Density-matrix bounds for triplet mercaptonitrene (HSN) as N–S–H bends, (8e, 7o)

The model geometry, chosen for the triplet, is Cs, with these bond lengths in Å: N–S 1.65; S–H 1.36. Angle: H–S–N 98°. From there the angle N–S–H is set to θ = 75°, 90°, 105°, 120°, 135°, 150° and 165°. At each point H is the Coulomb Hamiltonian of 8 electrons in the 7 natural orbitals of a ³A″ CASSCF/cc-pVDZ solution, with 8 inner orbitals (7 a′, 1 a″) kept full. This finite model is defined by its integrals in double precision, and its lower bounds say nothing about the continuum.

Orbitals at 105° (Cs labels; main atomic weights):
1 (a″): π(N–S); S 3p 84%, N 2p 16%
2 (a′): σ(S–H); S 3p 61%, H 1s 33%
3 (a′): σ(N–S); N 2p 51%, S 3p 42%
4 (a″): π*(N–S); N 2p 83%, S 3p 16%
5 (a′): N 2p
6 (a′): σ*(N–S); S 3p 41%, N 2p 35%
7 (a′): σ*(S–H); H 1s 45%, S 3p 42%

E(θ) is H's lowest triplet eigenvalue, in millihartree (mEh) from −452.477 hartree. The correlation energy will mean its depth below Φ, the high-spin determinant of these orbitals with most weight in that state. How do the lower bounds hold up along this path, and what do they prove about its shape?

Energy bounds are rounded outwards (lower ones down, upper ones up). The gaps and percentages that follow come from the printed numbers.

⟨H⟩ is linear in the one- and two-electron density matrices (the moments), so its minimum under conditions that every state obeys is a lower bound, here certified in interval arithmetic. The minimizing moments are called the optimum. With annihilators a, occupations n = a†a and their total N, ⟨B†B⟩ ≥ 0 for any linear combination B of monomials aa (D), a†a† (Q) or a†a (G). For aaa (T1) or a†aa (T2), the three-electron terms cancel in ⟨B†B + BB†⟩ ≥ 0. With S_z = S = 1, the sum rules are ⟨X(N↑ − 5)⟩ = ⟨X(N↓ − 3)⟩ = ⟨XS₊⟩ = 0 for X = 1 or a†a.

Full CI gives the trial state Ψ (³A″), which is numerically exact, so the gaps below are the lower bounds' own slack.
θ | natural occupations | weight of Φ | correlation energy | E ≤
75° | 1.99 1.97 1.96 1.01 1.00 0.05 0.03 | 0.95 | 55.7 | −41.634
90° | 1.99 1.97 1.96 1.01 1.00 0.04 0.03 | 0.96 | 54.1 | −55.326
105° | 1.99 1.97 1.96 1.01 1.00 0.04 0.03 | 0.96 | 55.6 | −55.406
120° | 1.98 1.97 1.96 1.01 1.00 0.05 0.03 | 0.95 | 59.4 | −44.189
135° | 1.98 1.97 1.95 1.02 1.00 0.06 0.03 | 0.94 | 66.6 | −24.268
150° | 1.98 1.97 1.93 1.02 1.00 0.07 0.02 | 0.93 | 78.4 | 0.968
165° | 1.97 1.97 1.91 1.02 1.01 0.09 0.02 | 0.91 | 90.2 | 28.257

Lower bounds, with each gap as a share of the correlation energy:
θ | DQ | DQG | DQG+T1 | DQG+T1+T2
75° | −374 (597%) | −45.72 (7.3%) | −42.767 (2.0%) | −41.747 (0.20%)
90° | −375 (591%) | −59.45 (7.6%) | −56.454 (2.1%) | −55.458 (0.24%)
105° | −397 (614%) | −59.79 (7.9%) | −56.655 (2.2%) | −55.579 (0.31%)
120° | −421 (634%) | −48.97 (8.0%) | −45.718 (2.6%) | −44.414 (0.38%)
135° | −444 (630%) | −29.74 (8.2%) | −26.32 (3.1%) | −24.568 (0.45%)
150° | −452 (578%) | −5.38 (8.1%) | −1.86 (3.6%) | 0.589 (0.48%)
165° | −439 (518%) | 21.24 (7.8%) | 24.86 (3.8%) | 27.851 (0.45%)
mean seconds | 0.3 | 0.5 | 1.0 | 8.1

Next is the DQG optimum, uncertified. An eigenvalue is the least value of a condition's mean square over B with coefficients of norm 1 (– if above −10⁻⁵).
θ | DQG gap | largest difference from Ψ's occupations | T1 eigenvalue | T2 eigenvalue | gap closed by T1
75° | 4.086 | 0.0072 | −0.0055 | −0.0082 | 72%
90° | 4.124 | 0.0058 | −0.0045 | −0.0082 | 73%
105° | 4.384 | 0.0057 | −0.0046 | −0.0077 | 72%
120° | 4.781 | 0.0070 | −0.0052 | −0.0078 | 68%
135° | 5.472 | 0.0098 | −0.0061 | −0.0088 | 63%
150° | 6.348 | 0.015 | −0.0076 | −0.0097 | 55%
165° | 7.017 | 0.019 | −0.0072 | −0.010 | 52%

At 105°, Ψ has the leading weights |2221100⟩ 0.956, |2201120⟩ 0.0095, |1212110⟩ 0.0084 (digits are occupations of that point's natural orbitals, in order). The DQG optimum violates T1, for example on orbitals 4 [π*(N–S)] and 5 [N 2p]. For B = a₅↓a₅↑a₄↓ (braces are anticommutators), {B†, B} = n₄↓n₅↑n₅↓ + (1−n₄↓)(1−n₅↑)(1−n₅↓) = 1 − n₄↓ − n₅↑ − n₅↓ + n₄↓n₅↑ + n₄↓n₅↓ + n₅↑n₅↓ has the mean 0.0031 in Ψ, but −0.0015 in that optimum. Alone, this inequality gives E ≥ −59.76, closing 0.7% of the gap.

That optimum also violates T2, for example on orbitals 1 [π(N–S)] and 5 [N 2p]. For B = a†₁↓a₅↓a₅↑, {B†, B} = (1−n₁↓)n₅↑n₅↓ + n₁↓(1−n₅↑)(1−n₅↓) = n₁↓ − n₁↓n₅↑ − n₁↓n₅↓ + n₅↑n₅↓ has the mean 0.0032 in Ψ, but −0.0014 in that optimum. Alone, this inequality gives E ≥ −59.77, closing 0.5% of the gap.

At 165°, where the DQG gap is largest in mEh, Ψ has the leading weights |2221100⟩ 0.913, |2201120⟩ 0.020, |1212110⟩ 0.012. The DQG optimum violates T2, for example on orbitals 1 [π(N–S)], 2 [σ(N–S, S–H)], 4 [π*(N–S)], 5 [mixed] and 7 [σ*(N–S, S–H)]. Take B₁ = a†₁↓a₇↑a₅↓, B₂ = a†₁↓a₅↑a₂↓ and B₃ = a†₄↓a₇↑a₂↓.
rounded mean of | Ψ | DQG
{B₁†, B₁} = (1−n₁↓)n₅↓n₇↑ + n₁↓(1−n₅↓)(1−n₇↑) = n₁↓ − n₁↓n₅↓ − n₁↓n₇↑ + n₅↓n₇↑ | 0.9473 | 0.9442
{B₂†, B₂} = (1−n₁↓)n₂↓n₅↑ + n₁↓(1−n₂↓)(1−n₅↑) | 0.0236 | 0.0280
{B₃†, B₃} = n₂↓(1−n₄↓)n₇↑ + (1−n₂↓)n₄↓(1−n₇↑) | 0.0110 | 0.0062
{B₁†, B₂} = [(1−n₁↓) + n₁↓]a†₅↓a†₇↑a₅↑a₂↓ = a†₅↓a†₇↑a₅↑a₂↓ | 0.0639 | 0.0693
{B₁†, B₃} = −[n₇↑ + (1−n₇↑)]a†₄↓a†₅↓a₂↓a₁↓ = −a†₄↓a†₅↓a₂↓a₁↓ | −0.0639 | −0.0760
{B₂†, B₃} = −[n₂↓ + (1−n₂↓)]a†₄↓a†₅↑a₇↑a₁↓ = −a†₄↓a†₅↑a₇↑a₁↓ | −0.0107 | −0.0130
For B = B₁ + 3B₂ + 11B₃, the last column gives ⟨B†B + BB†⟩ = 0.9442 + 9×0.0280 + 121×0.0062 + 6×0.0693 − 22×0.0760 − 66×0.0130 = −0.1678, against 0.7621 in Ψ. Alone, this 3×3 block gives E ≥ 21.27, closing 0.4% of the gap.

That optimum also violates T1, for example on orbitals 1 [π(N–S)], 3 [in-plane π(N–S)] and 4 [π*(N–S)]. For B = a₄↓a₃↓a₁↓, {B†, B} = n₁↓n₃↓n₄↓ + (1−n₁↓)(1−n₃↓)(1−n₄↓) = 1 − n₁↓ − n₃↓ − n₄↓ + n₁↓n₃↓ + n₁↓n₄↓ + n₃↓n₄↓ has the mean 0.0002 in Ψ, but −0.0019 in that optimum. Alone, this inequality gives E ≥ 21.26, closing 0.3% of the gap.

One point's lower bound and another's upper bound enclose E(165°) − E(105°), which the trial energies put at 83.663.
conditions | at least | at most | width over that
DQG | 21.24 − (−55.406) = 76.646 | 28.257 − (−59.79) = 88.047 | 14%
DQG+T1 | 24.86 − (−55.406) = 80.266 | 28.257 − (−56.655) = 84.912 | 5.6%
DQG+T1+T2 | 27.851 − (−55.406) = 83.257 | 28.257 − (−55.579) = 83.836 | 0.69%
Even the last rung cannot show that 105° is lower than 90°.